10 to 41 fermions held together by gravity

N identical fermions move in the three-dimensional continuum at zero total momentum, with H = Σpᵢ²/2m + Σv(rᵢⱼ) over all pairs and v(r) = −1/r. Units are ħ = m = 1. They have three spin states. Bound the bottom E of the spectrum when these hold 4 + 3 + 3, 9 + 9 + 9 or 14 + 14 + 13 particles.

Bounds are rounded outwards (lower ones down, upper ones up), with each boson energy in the summary rounded up. Gaps come from the printed numbers.

Pairs. At zero total momentum H is the sum over pairs of ap² + v with a = 2/N (Hall–Post), so an even pair is above that operator's lowest even level, and an odd pair above its lowest odd one (0 if there is none). Even pairs outnumber odd ones by at most Σ(column − row) over the Young diagram whose columns are the spin populations.
Stars. H is also half the sum, over each choice of a central particle, of the others moving independently around it in ap² + v with a = 1/(N − 1) (Lévy-Leblond). They must fill its levels by Pauli's rule. Let Fₙ be the sum of the lowest n states; labels such as 1p count the levels within a partial wave. A spin state with n particles then contributes [(N − n)Fₙ + nFₙ₋₁]/2.
Upper bounds come from determinants of oscillator orbitals, the lowest being exp(−r²/2s), filled in the order x, y, z, xx, xy, xz, yy, …. With Q quanta, their internal kinetic energy is (Q + (3/2)(N − 1))/2s, and their potential energy is a sum of Talmi integrals Iₖ, the means of v in the densities r²ᵏ exp(−r²/2s). As v is concave in r², any tangent α + λr² lies above it, and that solvable problem bounds E from the same side (envelope theory).

N = 4 + 3 + 3. At a = 1/5 the even and odd levels are −5/4 and −5/16. The diagram gives −3, so at least 24 of the 45 pairs are odd, and E ≥ 21 × (−5/4) + 24 × (−5/16) ≥ −33.75. At a = 1/9 the lowest states are at or above −9/4 (1s) and −9/16 (2s, 1p ×3), so E ≥ 3 F₄ + 9 F₃ + 3 F₂ = 3 × (−63/16) + 9 × (−27/8) + 3 × (−45/16) ≥ −50.63. The determinant has Q = 7 and ⟨H⟩ = 10.25/s + 17I₀ + 21I₁ + 7I₂. At s = 0.547, I₀, I₁, … ≈ −1.079, −0.7192, −0.5754, so ⟨H⟩ ≈ 18.74 − 37.47 and E ≤ −18.73. The tangent at r = 2.08 has α ≈ −0.7212 and λ ≈ 0.05556, so E ≤ 45α + 20.5√(20λ) ≤ −10.84.

N = 9 + 9 + 9. At a = 2/27 the even and odd levels are −27/8 and −27/32. The diagram gives −81, so at least 216 of the 351 pairs are odd, and E ≥ 135 × (−27/8) + 216 × (−27/32) ≥ −638. At a = 1/26 the lowest states are at or above −13/2 (1s), −13/8 (2s, 1p ×3) and −13/18 (3s, 2p ×3), so E ≥ 27 F₉ + 13.5 F₈ = 27 × (−143/9) + 13.5 × (−91/6) ≥ −634. The determinant has Q = 39 and ⟨H⟩ = 39/s + (309/4)I₀ + (633/4)I₁ + (39/4)I₂ + (297/4)I₃ + (63/2)I₄. At s = 0.174, I₀, I₁, … ≈ −1.913, −1.275, −1.020, −0.8744, −0.7773, so ⟨H⟩ ≈ 224.1 − 448.9 and E ≤ −224. The tangent at r = 1.33 has α ≈ −1.128 and λ ≈ 0.2125, so E ≤ 351α + 78√(54λ) ≤ −131.

N = 14 + 14 + 13. At a = 2/41 the even and odd levels are −41/8 and −41/32. The diagram gives −220, so at least 520 of the 820 pairs are odd, and E ≥ 300 × (−41/8) + 520 × (−41/32) ≥ −2204. At a = 1/40 the lowest states are at or above −10 (1s), −5/2 (2s, 1p ×3) and −10/9 (3s, 2p ×3, 1d ×5), so E ≥ 27 F₁₄ + 28 F₁₃ + 6.5 F₁₂ = 27 × (−30) + 28 × (−260/9) + 6.5 × (−250/9) ≥ −1800. The determinant has Q = 78 and ⟨H⟩ ≈ 69/s − 410.1/√s. At s = 0.113, ⟨H⟩ ≈ 611 − 1220 and E ≤ −609. The tangent at r = 1.16 has α ≈ −1.293 and λ ≈ 0.3203, so E ≤ 820α + 138√(82λ) ≤ −353.

Summary. The first bound puts every pair in the even level. The gap is between the best lower bound and the upper one, relative to the size of the lower bound.
N | no Pauli rule | parity | stars | upper bound | gap
4 + 3 + 3 | −56.25 | −33.75 | −50.63 | −18.73 | 45% (parity)
9 + 9 + 9 | −1185 | −638 | −634 | −224 | 65% (stars)
14 + 14 + 13 | −4203 | −2204 | −1800 | −609 | 66% (stars)
Subtracting the energy of a Gaussian state of as many bosons proves that antisymmetry costs at least −33.75 + 47.74 = 13.99 for N = 10, −634 + 1005 = 371 for N = 27 and −1800 + 3567 = 1767 for N = 41.